Three charges in a plane, odd under reflection: a lower bound from the local energy, built term by term

Particles 1, 2 and 3 move in the xy plane with masses 1, 4 and 2 and charges −1, −1 and 2, and their centre of mass is at rest. The distances of 1 and 2 from 3 are a and b, and from each other u. Throughout, ∇² stands for Σ∇ᵢ²/mᵢ and ∇f·∇g for Σ∇ᵢf·∇ᵢg/mᵢ, summed over the moving particles. E is the lowest level with orbital angular momentum 0 whose spatial wave function is odd under y → −y. In units with ħ = 1, in which the Coulomb energy of unit charges at unit distance is 1,
  H = −∇²/2 + V, with V = −2/a − 2/b + 1/u.
A large variational calculation gives E ≈ −1.38097 (computed), and the continuum for this symmetry starts at −32/27 (the symmetry rules out s orbitals). The task is to prove a lower bound without a basis set.

The configurations are |a − b| ≤ u ≤ a + b. The cosines of the triangle's angles at 1, 2 and 3 are c₁ = (a² + u² − b²)/(2au), c₂ = (b² + u² − a²)/(2bu) and c = (a² + b² − u²)/(2ab). The Cartesian coordinates x₁, y₁, x₂, y₂ are measured from 3. The lowest state is unique and has no nodes beyond those that its symmetry forces, so it is χ times a function of a, b and u, where χ = x₁y₂ − y₁x₂. As ∇²χ = 0, ∇²(χf) = χΔf, where Δf = ∇²f + 2∇χ·∇f/χ. Then
  |∇a|² = 3/2, |∇b|² = 3/4, |∇u|² = 5/4, ∇a·∇b = c/2, ∇a·∇u = c₁, ∇b·∇u = c₂/4, Δa = 9/(2a), Δb = 9/(4b), Δu = 15/(4u).

The local energy of φ = χ exp(−S) is
  W = Hφ/φ = V + ΔS/2 − |∇S|²/2.
For any state ψ of this form, integration by parts gives ⟨ψ|H − W|ψ⟩ = ∫|∇ψ − ψ∇φ/φ|²/2 ≥ 0, so E ≥ inf W (Barta's inequality). Here S must be finite inside the region. It may have cusps, but no kink across a surface, which would add a delta function to W. W is concave in the coefficients of S, so optimizing them is a convex problem with one constraint for each configuration, and only a few constraints are active. Adding a multiple of f to S changes W at the rate Δf/2 − ∇S·∇f. It can raise the best bound by at most its coefficient times the sum of these rates, weighted by the active constraints' Lagrange multipliers. Limits are for ε → 0⁺. Where W diverges, the constraint is that its leading coefficient is not negative, and the rates are those of that coefficient. The rates use the printed coefficients. Multipliers and optimized values are only computed. The multipliers add up to 1, apart from those where W diverges, and negligible ones are left out. “Proved” means that W ≥ the bound, with its denominators cleared, was verified rigorously for all configurations by Bernstein subdivision. Proved bounds are rounded down, and the gaps and their percentages come from the bounds and E as printed.

Start with S = αa + βb + γu, for which
  W = (9α − 8)/(4a) + (9β − 16)/(8b) + (15γ + 8)/(8u) − 3α²/4 − 3β²/8 − 5γ²/8 − αβc/2 − αγc₁ − βγc₂/4.
With γ = 0, β = 1.78 and α = 0.9, E ≥ −2.6 is proved, which leaves a gap of 1.2 to the computed E.
At the optimum, the active constraints are:
  (1) a = 1/ε + 2, b = 2, u = 1/ε (particle 1 far away, in line on the same side of 3): W → −3α²/4 − αβ/2 − αγ − 3β²/8 + βγ/4 − 5γ²/8 + 9β/16 − 1, multiplier 0.5
  (2) a = 2, b = 1/ε + 2, u = 1/ε (particle 2 far away, in line on the same side of 3): W → −3α²/4 − αβ/2 + αγ − 3β²/8 − βγ/4 − 5γ²/8 + 9α/8 − 1, multiplier 0.5
  (3) a = 2 + ε, b = ε, u = 2 (particle 2 at 3, in line on the same side of 3): εW → 9β/8 − 2, multiplier 1.3
  (4) a = ε, b = 2 + ε, u = 2 (particle 1 at 3, in line on the same side of 3): εW → 9α/4 − 2, multiplier 0.74
Constraint (1) lies on a = 1/ε + ℓ, b = ℓ, u = 1/ε for some ℓ, where
  W → (9β − 16)/(8ℓ) − 3(α + β/3 + 2γ/3)²/4 − 7(β − γ)²/24.

Each new term comes from a scan of simple ones, with constants sized from the variational wave function. Every candidate in turn is added, with all the coefficients roughly optimized, and one is picked by how much of the gap it closes, with a penalty for a long Δf. The other candidates shown are sampled afterwards, favouring those that gain, but leaving out any that beat it or nearly tie. Pairs of the candidates shown are tried too, though some may be skipped. A pair is kept only if it looks clearly better than those tried that include the term picked and have no tiny coefficient. The search also tries dropping a term that it added earlier, or changing any constant in it. These tries are reported only when they are adopted.

Round 1. About 170 candidates are tried for a term δf, including these:
  f = a²/(b + u), Δf = 12/(b + u) − 9a²/(4b(b + u)²) − 15a²/(4u(b + u)²) − 2a(c + 2c₁)/(b + u)² + a²(4 + c₂)/(b + u)³.
  f = ab/(a + b), Δf = (9a⁴ + 7a³b + 10ab³ − 4abu² + 18b⁴)/(4ab(a + b)³).
  f = b²/(5 + a + u), Δf = 6/(5 + a + u) − 9b²/(2a(5 + a + u)²) − 15b²/(4u(5 + a + u)²) − b(2c + c₂)/(5 + a + u)² + b²(11 + 8c₁)/(2(5 + a + u)³).
  f = 1/(2 + a + u), Δf = −9/(2a(2 + a + u)²) − 15/(4u(2 + a + u)²) + (11 + 8c₁)/(2(2 + a + u)³).
  f = b/(2 + a + u), Δf = 9/(4b(2 + a + u)) − (2c + c₂)/(2(2 + a + u)²) − 9b/(2a(2 + a + u)²) − 15b/(4u(2 + a + u)²) + b(11 + 8c₁)/(2(2 + a + u)³).
The rates are left out, because not all their weighted sums are reliable.
With all the coefficients optimized again:
  f | best δ | bound
  a²/(b + u) | −0.26 | −2.08
  ab/(a + b) | 0.33 | −2.16
  b²/(5 + a + u) | −0.24 | −2.49
  1/(2 + a + u) | no gain (meaning under about 1% of what is left to gain)
  b/(2 + a + u) | no gain
Some of their pairs, including the one that looked best, as δf + ηg:
  f | g | best δ, η | bound
  b²/(5 + a + u) | 1/(2 + a + u) | −0.54, −7.6 | −2.11
  a²/(b + u) | b²/(5 + a + u) | −0.31, −0.20 | −1.88
  ab/(a + b) | 1/(2 + a + u) | 0.56, −5.0 | −1.71
  a²/(b + u) | 1/(2 + a + u) | −0.38, −3.4 | −2.00
Keep ab/(a + b) and 1/(2 + a + u), so that S = αa + βb + γu + δab/(a + b) + η/(2 + a + u).
With η = −5, δ = 0.56, γ = 0.3, β = 1.3 and α = 0.34, E ≥ −1.72 is proved, which leaves a gap of 0.34.
At the optimum, the active constraints are:
  (1) a = 0.96, b = 0.39, u = 1.35 (in line on opposite sides of 3): multiplier 0.3
  (2) a = 1/ε, b = 1/ε² + 1/ε, u = 1/ε² (both far away, in line on the same side of 3): W → −3α²/4 − αβ/2 + αγ − 3αδ/2 − 3β²/8 − βγ/4 − βδ/2 − 5γ²/8 + γδ − 3δ²/4, multiplier 0.23
  (3) a = 1/ε² + 1/ε, b = 1/ε, u = 1/ε² (both far away, in line on the same side of 3): W → −3α²/4 − αβ/2 − αγ − αδ/2 − 3β²/8 + βγ/4 − 3βδ/4 − 5γ²/8 + γδ/4 − 3δ²/8, multiplier 0.2
  (4) a = 0.63, b = 19.93, u = 19.3 (in line on the same side of 3): multiplier 0.17
  (5) a = 1.94, b = 0.24, u = 1.7 (in line on the same side of 3): multiplier 0.1

Round 2. About 170 candidates are tried for a term ζf, including these:
  f = 1/(5 + a + b), Δf = −9/(2a(5 + a + b)²) − 9/(4b(5 + a + b)²) + (9 + 4c)/(2(5 + a + b)³).
  f = (u − a)³/(3 + b)², Δf = −27(u − a)²/(2a(3 + b)²) + 45(u − a)²/(4u(3 + b)²) + 3(11 − 8c₁)(u − a)/(2(3 + b)²) − 9(u − a)³/(2b(3 + b)³) + 3(2c − c₂)(u − a)²/(3 + b)³ + 9(u − a)³/(2(3 + b)⁴).
  f = (u − a)³/(1 + b)², Δf = −27(u − a)²/(2a(1 + b)²) + 45(u − a)²/(4u(1 + b)²) + 3(11 − 8c₁)(u − a)/(2(1 + b)²) − 9(u − a)³/(2b(1 + b)³) + 3(2c − c₂)(u − a)²/(1 + b)³ + 9(u − a)³/(2(1 + b)⁴).
  f = (b − u)/(2 + b + u), Δf = 9/(4b(2 + b + u)) − 15/(4u(2 + b + u)) − 9(b − u)/(4b(2 + b + u)²) − 15(b − u)/(4u(2 + b + u)²) + 1/(2 + b + u)² + (4 + c₂)(b − u)/(2 + b + u)³.
With all the coefficients optimized again:
  f | rates at (1), (2), (3), (4), (5) | weighted sum | best ζ | bound
  1/(5 + a + b) | −0.081, 0, 0, −0.00054, −0.036 | −0.028 | −13 | −1.54
  (u − a)³/(3 + b)² | −0.024, 8.7, 1.5, −1.1, −0.019 | 2.1 | 0.011 | −1.70
  (u − a)³/(1 + b)² | −0.31, 8.7, 1.5, −1.2, −0.025 | 2.0 | 0.010 | −1.70
  (b − u)/(2 + b + u) | 0.70, 0, 0, −0.040, 1.1 | 0.31 | 1.1 | −1.57
Keep 1/(5 + a + b), so that S = αa + βb + γu + δab/(a + b) + η/(2 + a + u) + ζ/(5 + a + b).
With ζ = −13, η = 0.7, δ = 0.78, γ = 0.34, β = 1.1 and α = 0.19, E ≥ −1.542 is proved, which leaves a gap of 0.16.
At the optimum, the active constraints are:
  (1) a = 3.41, b = 0.73, u = 3.12 (61° apart as seen from 3): multiplier 0.65
  (2) a = 1.07, b = 0.95, u = 1.7 (114° apart as seen from 3): multiplier 0.26
  (3) a = 0.75, b = 4.25, u = 3.5 (in line on the same side of 3): multiplier 0.07
  (4) a = 1/ε, b = 1/ε² + 1/ε, u = 1/ε² (both far away, in line on the same side of 3): W → −3α²/4 − αβ/2 + αγ − 3αδ/2 − 3β²/8 − βγ/4 − βδ/2 − 5γ²/8 + γδ − 3δ²/4, multiplier 0.02
  (5) a = ε, b = ε, u = 2ε (both at 3, in line on opposite sides of 3): εW → 9α/4 + 9β/8 + 15γ/16 + 7δ/16 − 27ζ/200 − 51η/64 − 7/2, multiplier 0.0064

Round 3. The term 1/(2 + a + u) now adds little, as the others alone can reach −1.542.
Drop it, so that S = αa + βb + γu + δab/(a + b) + ζ/(5 + a + b).
With ζ = −12, δ = 0.75, γ = 0.34, β = 1.13 and α = 0.2, E ≥ −1.546 is proved, which leaves a gap of 0.17.
At the optimum, the active constraints are:
  (1) a = 3.43, b = 0.69, u = 3.08 (54° apart as seen from 3): multiplier 0.57
  (2) a = 1.15, b = 0.94, u = 1.77 (115° apart as seen from 3): multiplier 0.32
  (3) a = 0.8, b = 5.3, u = 4.5 (in line on the same side of 3): multiplier 0.08
  (4) a = 1/ε, b = 1/ε² + 1/ε, u = 1/ε² (both far away, in line on the same side of 3): W → −3α²/4 − αβ/2 + αγ − 3αδ/2 − 3β²/8 − βγ/4 − βδ/2 − 5γ²/8 + γδ − 3δ²/4, multiplier 0.03

Round 4. About 170 candidates are tried for a term ηf, including these:
  f = u²/(3 + a + b + u), Δf = 10/(3 + a + b + u) − 9u²/(2a(3 + a + b + u)²) − 9u²/(4b(3 + a + b + u)²) − u(35 + 16c₁ + 4c₂)/(4(3 + a + b + u)²) + u²(7 + 2c + 4c₁ + c₂)/(3 + a + b + u)³.
  f = (a − b)²/(1 + u), Δf = 9(a − b)/(a(1 + u)) − 9(a − b)/(2b(1 + u)) + (9 − 4c)/(2(1 + u)) − 15(a − b)²/(4u(1 + u)²) + (a − b)(c₂ − 4c₁)/(1 + u)² + 5(a − b)²/(2(1 + u)³).
  f = ln(3 + a), Δf = 9/(2a(3 + a)) − 3/(2(3 + a)²).
  f = au/(20 + a + u), Δf = 15a/(4u(20 + a + u)) + 9u/(2a(20 + a + u)) + 2c₁/(20 + a + u) − a(25 + 8c₁)/(4(20 + a + u)²) − u(15 + 4c₁)/(2(20 + a + u)²) + au(11 + 8c₁)/(2(20 + a + u)³).
  f = (u − a)²/(2 + a + u)², Δf = −9(u − a)/(a(2 + a + u)²) + 15(u − a)/(2u(2 + a + u)²) + (11 − 8c₁)/(2(2 + a + u)²) − 9(u − a)²/(a(2 + a + u)³) − 15(u − a)²/(2u(2 + a + u)³) + 2(u − a)/(2 + a + u)³ + 3(11 + 8c₁)(u − a)²/(2(2 + a + u)⁴).
  f = b²/(2 + a + u), Δf = 6/(2 + a + u) − 9b²/(2a(2 + a + u)²) − 15b²/(4u(2 + a + u)²) − b(2c + c₂)/(2 + a + u)² + b²(11 + 8c₁)/(2(2 + a + u)³).
With all the coefficients optimized again:
  f | rates at (1), (2), (3), (4) | weighted sum | best η | bound
  u²/(3 + a + b + u) | 0.11, −0.11, 0.39, 0.95 | 0.087 | 0.68 | −1.506
  (a − b)²/(1 + u) | −1.1, 1.1, −4.4, 0.24 | −0.62 | −0.13 | −1.483
  ln(3 + a) | −0.135, 0.225, 0.274, 0 | 0.017 | 0.28 | −1.539
  au/(20 + a + u) | −0.056, 0.099, 0.18, −1.7 | −0.037 | no gain
  (u − a)²/(2 + a + u)² | 0.0035, −0.018, −0.11, 0 | −0.013 | −0.24 | −1.540
  b²/(2 + a + u) | 0.13, 0.18, −2.7, −1.4 | −0.13 | −0.027 | −1.540
Keep (a − b)²/(1 + u), so that S = αa + βb + γu + δab/(a + b) + ζ/(5 + a + b) + η(a − b)²/(1 + u).
With η = −0.13, ζ = −6, δ = 0.2, γ = 0.2, β = 1.399 and α = 0.45, E ≥ −1.488 is proved, which leaves a gap of 0.11.
At the optimum, the active constraints are:
  (1) a = 2.69, b = 0.79, u = 2.6 (75° apart as seen from 3): multiplier 0.897
  (2) a = 0.64, b = 1.51, u = 1.67 (93° apart as seen from 3): multiplier 0.07
  (3) a = 1/ε, b = 1/ε² + 1/ε, u = 1/ε² (both far away, in line on the same side of 3): multiplier 0.03
  (4) a = 1/ε², b = 1/ε, u = 1/ε² + 1/ε (both far away, in line on opposite sides of 3): multiplier 0.003
  (5) a = ε², b = ε + ε², u = ε (both at 3, in line on the same side of 3): ε²W → 9α/4 + 9δ/4 − 9ζ/100 − 2, multiplier 0.039

Round 5. About 170 candidates are tried for a term κf, including these:
  f = ln(20 + b² + u²), Δf = (320 + a² + 12b² + 10u²)/(20 + b² + u²)².
  f = u²/(a + b), Δf = 10/(a + b) − 9u²/(2a(a + b)²) − 9u²/(4b(a + b)²) − u(4c₁ + c₂)/(a + b)² + u²(9 + 4c)/(2(a + b)³).
  f = abu/(3 + a + b + u)².
  f = ln(30 + (b − u)²), Δf = 9(b − u)/(2b(30 + (b − u)²)) − 15(b − u)/(2u(30 + (b − u)²)) + (4 − c₂)/(30 + (b − u)²) + 2(b − u)²(c₂ − 4)/(30 + (b − u)²)².
With all the coefficients optimized again:
  f | rates at (1), (2), (3), (4), (5) | weighted sum | best κ | bound
  ln(20 + b² + u²) | 0.057, 0.041, 0, 0, 0 | 0.054 | 1.1 | −1.451
  u²/(a + b) | 0.47, −0.16, 3.4, −1.1, −2.3 | 0.42 | 0.10 | −1.464
  abu/(3 + a + b + u)² | −0.013, 0.079, −0.40, −0.35, 0 | −0.019 | −0.43 | −1.478
  ln(30 + (b − u)²) | 0.043, 0.057, 0, 0, 0 | 0.043 | 0.48 | −1.476
Keep ln(20 + b² + u²), so that S = αa + βb + γu + δab/(a + b) + ζ/(5 + a + b) + η(a − b)²/(1 + u) + κ ln(20 + b² + u²).
With κ = 1, η = −0.17, ζ = −8, δ = 0.18, γ = 0.01, β = 1.28 and α = 0.45, E ≥ −1.454 is proved, which leaves a gap of 0.073.
At the optimum, the active constraints are:
  (1) a = 3.12, b = 0.76, u = 3.14 (85° apart as seen from 3): multiplier 0.59
  (2) a = 1.47, b = 3.24, u = 2.87 (62° apart as seen from 3): multiplier 0.27
  (3) a = 1.45, b = 0.55, u = 1.52 (87° apart as seen from 3): multiplier 0.14
  (4) a = ε + ε², b = ε², u = ε (both at 3, in line on the same side of 3): ε²W → 9β/8 + 9δ/8 − 9ζ/200 − 2, multiplier 0.056

Round 6. About 170 candidates are tried for a term νf, including these:
  f = (u − a)²/(3 + b)², Δf = −9(u − a)/(a(3 + b)²) + 15(u − a)/(2u(3 + b)²) + (11 − 8c₁)/(2(3 + b)²) − 9(u − a)²/(2b(3 + b)³) + 2(2c − c₂)(u − a)/(3 + b)³ + 9(u − a)²/(2(3 + b)⁴).
  f = 1/(2 + a + b), Δf = −9/(2a(2 + a + b)²) − 9/(4b(2 + a + b)²) + (9 + 4c)/(2(2 + a + b)³).
  f = 1/(20 + a + u), Δf = −9/(2a(20 + a + u)²) − 15/(4u(20 + a + u)²) + (11 + 8c₁)/(2(20 + a + u)³).
  f = a²/(2 + b + u)², Δf = 12/(2 + b + u)² − 9a²/(2b(2 + b + u)³) − 15a²/(2u(2 + b + u)³) − 4a(c + 2c₁)/(2 + b + u)³ + 3a²(4 + c₂)/(2 + b + u)⁴.
  f = (u − a)²/(0.3 + b)², Δf = −9(u − a)/(a(0.3 + b)²) + 15(u − a)/(2u(0.3 + b)²) + (11 − 8c₁)/(2(0.3 + b)²) − 9(u − a)²/(2b(0.3 + b)³) + 2(2c − c₂)(u − a)/(0.3 + b)³ + 9(u − a)²/(2(0.3 + b)⁴).
  f = ln(30 + (b − u)²).
  f = b(u − a)/(2 + a + u).
With all the coefficients optimized again:
  f | rates at (1), (2), (3), (4) | weighted sum | best ν | bound
  (u − a)²/(3 + b)² | 0.057, 0.094, 0.068, 0 | 0.069 | 0.51 | −1.422
  1/(2 + a + b) | 0.012, 0.028, −0.047, −0.28 | −0.0076 | −1.1 | −1.445
  1/(20 + a + u) | 0.00074, −0.000074, −0.0015, 0 | 0.00021 | 52 | −1.446
  a²/(2 + b + u)² | 0.0016, 0.033, 0.088, 0 | 0.022 | 0.50 | −1.443
  (u − a)²/(0.3 + b)² | 0.72, 0.35, 1.2, 0 | 0.69 | 0.017 | −1.443
  ln(30 + (b − u)²) | −0.0041, 0.026, 0.036, 0 | 0.0096 | 0.19 | −1.450
  b(u − a)/(2 + a + u) | 0.0031, −0.14, 0.0068, 0 | −0.035 | −0.054 | −1.450
Keep (u − a)²/(3 + b)², so that S = αa + βb + γu + δab/(a + b) + ζ/(5 + a + b) + η(a − b)²/(1 + u) + κ ln(20 + b² + u²) + ν(u − a)²/(3 + b)².
With ν = 0.5, κ = 1.2, η = −0.18, ζ = −8.4, δ = 0.19, γ = −0.06, β = 1.259 and α = 0.445, E ≥ −1.423 is proved, which leaves a gap of 0.042.

In all, S = 0.445a + 1.259b − 0.06u + 0.19ab/(a + b) − 8.4/(5 + a + b) − 0.18(a − b)²/(1 + u) + 1.2 ln(20 + b² + u²) + 0.5(u − a)²/(3 + b)²
gives E ≥ −1.423. The gap is 3.4% of the first one, and 21% of the binding energy. Optimized, all the terms give −1.422, and leaving out one that was added earlier would give:
  without ab/(a + b): −1.458
  without 1/(5 + a + b): −2.07
  without (a − b)²/(1 + u): −1.512
  without ln(20 + b² + u²): −1.476